A ladder of bounds on the lowest ¹A′ and ³A′ levels of LiH₂³⁺ (isosceles triangle with apex angle 90°, R = 1.25 bohr)

Two electrons move in the continuum around fixed nuclei: Li and H(2) are each a distance R from H(1), at an angle of 90°, where R = 1.25. In atomic units Ĥ = h₁ + h₂ + 1/r₁₂, with h = −∇²/2 − 3/r_Li − 1/r_H(1) − 1/r_H(2). Energies omit the nuclear repulsion, 1/1.25 + 3/1.25 + 3/1.768 ≈ 4.897. The point group is Cs, with Li at (0.56, 0, 0), H(1) at (−0.56, −0.56, 0) and H(2) at (−1.12, 0.56, 0). In each of the sectors ¹A′ (totally symmetric) and ³A′, the levels are E₀ ≤ E₁ ≤ …, with each multiplet counted once. Enclose E₀.

Bounds are rounded outwards (lower ones and ρ down, upper ones up). Percentage gaps come from the printed numbers.

The simplest bound unites the centres. With the hydrogen-like g_A = −∇²/2 − 5/r_A, h = (3/5)g_Li + (1/5)g_H(1) + (1/5)g_H(2), so dropping the repulsion and filling each g's shells gives at least −25 for singlets (1s²) and −15.625 for triplets (1s 2s). The states of h below −0.95 are counted by the eigenvalues above 1 of its Birman–Schwinger kernel. Expanding that in 1518 Sturmians, with a bound on the rest, shows that eigenvalue number 15 is at most 0.96, so there are only 14: 10×a′ + 4×a″. Gaussian orbitals |i⟩ approximate those, and 10×a′ + 4×a″ more allow for correlation. Bounds on their residuals prove h ≥ Σ eᵢ|i⟩⟨i| − 0.95(1 − P), where P projects on all 28. These are the main ones used below, with their radius about the centre of charge, their mean inverse distance from each kind of centre (which shows where they sit) and their e:

orbital | √⟨r²⟩ | ⟨1/r_Li⟩ | ⟨1/r_H(1)⟩ | ⟨1/r_H(2)⟩ | e
1a′ | 0.772 | 2.97 | 0.84 | 0.58 | −5.894
2a′ | 1.22 | 0.92 | 1.33 | 1.07 | −3.145
3a′ | 1.47 | 0.81 | 0.86 | 0.78 | −2.424
4a′ | 2.0 | 0.83 | 0.51 | 0.41 | −1.961
5a′ | 2.0 | 0.68 | 0.62 | 0.85 | −1.629
6a′ | 2.2 | 0.59 | 0.65 | 0.56 | −1.461

¹A′ has 20·21/2 (a′⊗a′) + 8·9/2 (a″⊗a″) = 246 configurations. ³A′ has 20·19/2 (a′⊗a′) + 8·7/2 (a″⊗a″) = 218 configurations. Without repulsion a configuration has its bare energy, the sum of its e. A state with an electron outside P is only known to lie above −5.894 − 0.95 = −6.844, a ceiling on every bound from these orbitals. Bazley's projection restores part of the repulsion: by Cauchy–Schwarz, 1/r₁₂ is at least the operator that is (Q r₁₂ Q)⁻¹ on a set Q of configurations and 0 elsewhere, so that replacement lowers every level.

Alone in Q, a configuration is lifted by 1/⟨r₁₂⟩, which is less than its true ⟨1/r₁₂⟩, while the others stay at their bare energies. The lowest few are:

sector | configuration | bare | ⟨r₁₂⟩ | bare + 1/⟨r₁₂⟩ | ⟨1/r₁₂⟩
¹A′ | (1a′)² | −5.894 − 5.894 = −11.788 | 0.7391 | −10.44 | 1.85
¹A′ | 1a′ 2a′ | −5.894 − 3.145 = −9.039 | 1.458 | −8.35 | 0.927
¹A′ | 1a′ 3a′ | −5.894 − 2.424 = −8.318 | 1.509 | −7.66 | 0.854
¹A′ | 1a′ 4a′ | −5.894 − 1.961 = −7.855 | 1.742 | −7.28 | 0.802
¹A′ | 1a′ 5a′ | −5.894 − 1.629 = −7.523 | 2.081 | −7.04 | 0.672
³A′ | 1a′ 2a′ | −5.894 − 3.145 = −9.039 | 1.579 | −8.41 | 0.729
³A′ | 1a′ 3a′ | −5.894 − 2.424 = −8.318 | 1.611 | −7.70 | 0.732
³A′ | 1a′ 4a′ | −5.894 − 1.961 = −7.855 | 1.797 | −7.30 | 0.663
³A′ | 1a′ 5a′ | −5.894 − 1.629 = −7.523 | 2.117 | −7.05 | 0.586
³A′ | 1a′ 6a′ | −5.894 − 1.461 = −7.355 | 2.216 | −6.90 | 0.550

With Q made of all configurations of the lowest orbitals (11 s in all), each sector's first two levels are bounded as follows:

orbitals | size of Q in ¹A′ | E₀ ≥ | E₁ ≥ | size of Q in ³A′ | E₀ ≥ | E₁ ≥
1 | 1 | −10.435 | −9.039 | 0 | −9.039 | −8.318
2 | 3 | −10.408 | −8.319 | 1 | −8.406 | −8.318
3 | 6 | −10.406 | −8.317 | 3 | −8.406 | −7.855
4 | 7 | −10.403 | −8.316 | 3 | −8.406 | −7.855
6 | 16 | −10.372 | −8.296 | 10 | −8.389 | −7.688
9 | 31 | −10.367 | −8.283 | 22 | −8.381 | −7.684
14 | 65 | −10.359 | −8.281 | 51 | −8.379 | −7.670
21 | 141 | −10.337 | −8.254 | 120 | −8.366 | −7.654
28 | 246 | −10.211 | −8.213 | 218 | −8.347 | −7.635

For a normalized ψ of K symmetrized correlated Gaussians, λ = ⟨Ĥ⟩ is an upper bound and r = (Ĥ − λ)ψ is the residual. If λ < ρ ≤ E₁, then (Ĥ − E₀)(Ĥ − ρ) ≥ 0, which gives Temple's E₀ ≥ λ − ‖r‖²/(ρ − λ). Even with half its kinetic energy, h is certified to stay above −11. So with T the electrons' kinetic energy and any s > 0, Ĥ + c ≥ (T + s)/2 for c = 22 + s/2. Dividing the product by Ĥ + c discounts the residual's short wavelengths, and gives the weighted bound E₀ ≥ λ − μ(ρ + c)/(ρ − λ) for a certified μ ≥ 2⟨r|(T + s)⁻¹|r⟩. Both norms are rounded up far enough to cover the rounding of λ.

¹A′ has ρ = −8.213, s = 5 and c = 24.5:

K | λ | ‖r‖² | μ | Temple's bound | weighted bound | seconds
4 | −10.024 | 23.0 | 0.128 | −22.8 | −11.176 | 0.1
8 | −10.073 | 13.4 | 0.0352 | −17.28 | −10.382 | 0.2
16 | −10.0870 | 8.22 | 0.0106 | −14.48 | −10.1792 | 0.4
32 | −10.0913 | 3.22 | 0.00131 | −11.81 | −10.1027 | 1.0
64 | −10.09182 | 1.34 | 0.000148 | −10.806 | −10.09311 | 3.0
128 | −10.091878 | 0.516 | 1.43×10⁻⁵ | −10.367 | −10.092002 | 9.2
256 | −10.0918833 | 0.316 | 2.25×10⁻⁶ | −10.261 | −10.0919029 | 31

In the last row ρ − λ = 1.8788833, so the weighted bound subtracts 2.25×10⁻⁶·16.287/1.8788833 ≤ 0.0000196.

³A′ has ρ = −7.635, s = 5 and c = 24.5:

K | λ | ‖r‖² | μ | Temple's bound | weighted bound | seconds
4 | −8.209 | 18.1 | 0.154 | −39.8 | −12.734 | 0.1
8 | −8.292 | 11.8 | 0.0693 | −26.3 | −10.071 | 0.2
16 | −8.325 | 7.50 | 0.0208 | −19.2 | −8.834 | 0.5
32 | −8.334 | 4.46 | 0.00429 | −14.72 | −8.438 | 1
64 | −8.3363 | 1.61 | 0.000529 | −10.64 | −8.3491 | 2.7
128 | −8.33658 | 0.543 | 7.29×10⁻⁵ | −9.111 | −8.33834 | 8.0
256 | −8.336606 | 0.336 | 1.14×10⁻⁵ | −8.816 | −8.336881 | 30

In the last row ρ − λ = 0.701606, so the weighted bound subtracts 1.14×10⁻⁵·16.865/0.701606 ≤ 0.000275.

Here are the lower bounds together. In brackets is each one's gap to the best upper bound, relative to the ionization energy (the ion's ground energy, from a separate trial function, less this level's upper bound: −5.891 + 10.091 = 4.200 for ¹A′, −5.891 + 8.336 = 2.445 for ³A′).

method | ¹A′ | ³A′
united centres | −25 (355%) | −15.625 (298%)
bare | −11.788 (40%) | −9.039 (29%)
Bazley, one configuration | −10.435 (8.2%) | −8.406 (2.8%)
Bazley, 28 orbitals | −10.211 (2.8%) | −8.347 (0.43%)
Temple | −10.261 (4.0%) | −8.816 (20%)
weighted | −10.0919029 (0.00047%) | −8.336881 (0.011%)
E₀ ∈ | [−10.0919029, −10.0918833] | [−8.336881, −8.336606]

³A′ − ¹A′ is in [1.7550023, 1.7552969], and the first row whose bound on ³A′ proves that order is "bare". Adding at least 4.897 for the centres puts ¹A′ above −5.195, at least 2.027 above separated ground-state Li⁺ + H⁺ + H⁺ (at most −(3 − 5/16)² ≤ −7.222, by a screened 1s² trial function). Adding at least 4.897 for the centres puts ³A′ above −3.440, at least 1.560 above separated ground-state Li²⁺ + H + H⁺ (−9/2 − 1/2 = −5). The lowest triplet is ³A′, as the same methods give ³A″ ≥ −7.455. The last trial functions have these means, which are not bounds (Σ runs over the electrons, and equivalent centres are averaged):

state | kinetic energy | r₁₂ | 1/r₁₂ | Σ1/r_Li | Σ1/r_H(1) | Σ1/r_H(2)
¹A′ | 7.138 | 0.884 | 1.531 | 5.274 | 1.740 | 1.199
³A′ | 6.101 | 1.71 | 0.669 | 3.778 | 2.075 | 1.699